²⁵Ne in the d5/2–s1/2 shell model with a quadrupole force

²⁵Ne is modelled as two protons and seven neutrons outside an inert ¹⁶O core, in the finite basis of the orbits 0d5/2 and 1s1/2 at ε = 0 and 0.9 MeV. They interact only through the force −0.2 MeV·(r₁r₂/b²)² P₂(cos θ₁₂) between distinct nucleons, for oscillator orbitals of length b. Bound the ground-state energy E, the lowest of 34 levels.

Bounds are rounded outwards (lower ones down, upper ones up). Gaps come from the printed numbers, and each set of other percentages is rounded to sum to 100%, counting any unlisted rest.

Diagonal elements of the interaction V, in MeV:
d5/2–d5/2, J = 0…5: −0.56, −0.37, −0.06, 0.23, 0.28, −0.20
d5/2–s1/2, J = 2, 3: 0.08, −0.40 (T = 0) and −0.08, 0.40 (T = 1)
s1/2–s1/2, J = 0, 1: 0, 0
Between J = 0 pairs in d5/2, s1/2, V ≈ [−0.56, −0.69; −0.69, 0].

Average over all determinants of protons (d5/2)², neutrons (d5/2)⁶ (s1/2)¹. Pair counts times means of the unrounded V, isospin 0 then 1, are 7·(−0.080) + 21·0.112 for d5/2–d5/2 and 1·(−0.200) + 7·0.200 for d5/2–s1/2. With Σε = 0.9, this centroid gives E ≤ 3.90.

H is the sum over 36 pairs of V + (ε₁ + ε₂)/8, whose lowest eigenvalues, with their (J, T), are at least −0.964 (0, 1), −0.671 (3, 0), −0.630 (1, 0) and −0.416 (2, 1). So E ≥ 36·(−0.964) ≥ −34.71. By Sasaki's bound one pair state holds at most (9 − 1)/2 = 4 pairs, so filling the multiplets gives E ≥ 12·(−0.964) + 24·(−0.671) ≥ −27.68.

Minimizing ⟨H⟩ over two-body density matrices that obey necessary conditions gives a lower bound. Coupled to good angular momentum, the matrix has 16 entries, with ⟨T²⟩ ≥ 35/4. D, Q and G require ⟨O†O⟩ ≥ 0 for O = aa, a†a† and a†a, and T1 and T2 require ⟨O†O + OO†⟩ ≥ 0 for a†a†a† and a†a†a, in blocks labelled by the rank and isospin of O. Where a row's optimum clearly violates a block not yet imposed, one is named. The last row gives up isospin averaging, to fix exactly Z = 2 valence protons.
conditions | blocks, largest size | E ≥ | gap | violated eigenvalue | time
D | 8, 2 | −34.6960 | 3040% | G(1, 0): −4.0 | 10 ms
DQ | 16, 2 | −18.8000 | 1747% | G(1, 0): −2.5 | 20 ms
DG | 20, 3 | −1.9527 | 376% | Q(3, 0): −0.19 | 20 ms
DQG | 28, 3 | 0.5673 | 171% | T2(3/2, 1/2): −0.24 | 30 ms
+T1 | 40, 6 | 1.3417 | 108% | T2(5/2, 1/2): −0.046 | 50 ms
+T2 | 55, 18 | 1.4200 | 102% | – | 90 ms
+sharp Z | 62, 36 | 2.6681 | 0.23% | – | 0.3 s
From above, Hartree–Fock (80 ms) gives 3.3760 and diagonalization (34 states, 10 ms) gives 2.6709. So 2.6681 ≤ E ≤ 2.6709 MeV, with the lower bound from the +sharp Z row, whose own certificate isn't printed. Gaps to that upper bound are shares of 1.2291 MeV, the trial state's gain below the centroid.

In the trial state, the DQG certificate's squares make up its gap of 2.1036 MeV (Q 62%, G 38%, D under 1%). Of its 12 G blocks, these matter most. Listed, from unrounded values, are the lowest eigenvalue at the DQ optimum, the MeV lost if the block is dropped, its squares' value in the trial state, and the main transitions in its leading square.
block | eigenvalue | loss | value | transitions
(3, 0) | −2.26 | 3.2 | 0.43 | 62% s1/2→d5/2, 19% d5/2→s1/2, 19% d5/2→d5/2
(1, 0) | −2.52 | 2.8 | 0.26 | 99% d5/2→d5/2
(2, 0) | −2.29 | 0.069 | 0.09 | 77% d5/2→d5/2, 14% s1/2→d5/2, 9% d5/2→s1/2

The orbits' occupations (uncertified), and the number of pairs in the fullest J = 0 isotriplet, with I the total spin:
optimum | d5/2 | s1/2 | pairs | ⟨I²⟩
DQ | 7.11 | 1.89 | 21.12 | −221.6
DQG | 7.05 | 1.95 | 1.69 | 0.0
+T1 | 7.62 | 1.38 | 2.31 | 0.4
+T2 | 7.63 | 1.37 | 2.02 | 0.2
Hartree–Fock | 7.72 | 1.28 | 1.53 | 9.2
diagonalization | 7.71 | 1.29 | 2.08 | 0.8
The +T2 optimum is still no state, as an odd number of nucleons has ⟨I²⟩ ≥ 3/4.

With ⟨H⟩ ≤ 2.68 added, the last rung proves that the lowest state has, on average, 7.61 to 7.79 nucleons in d5/2 and 1.21 to 1.39 in s1/2. So d5/2 holds at least 0.21 fewer than the 8 of simple filling.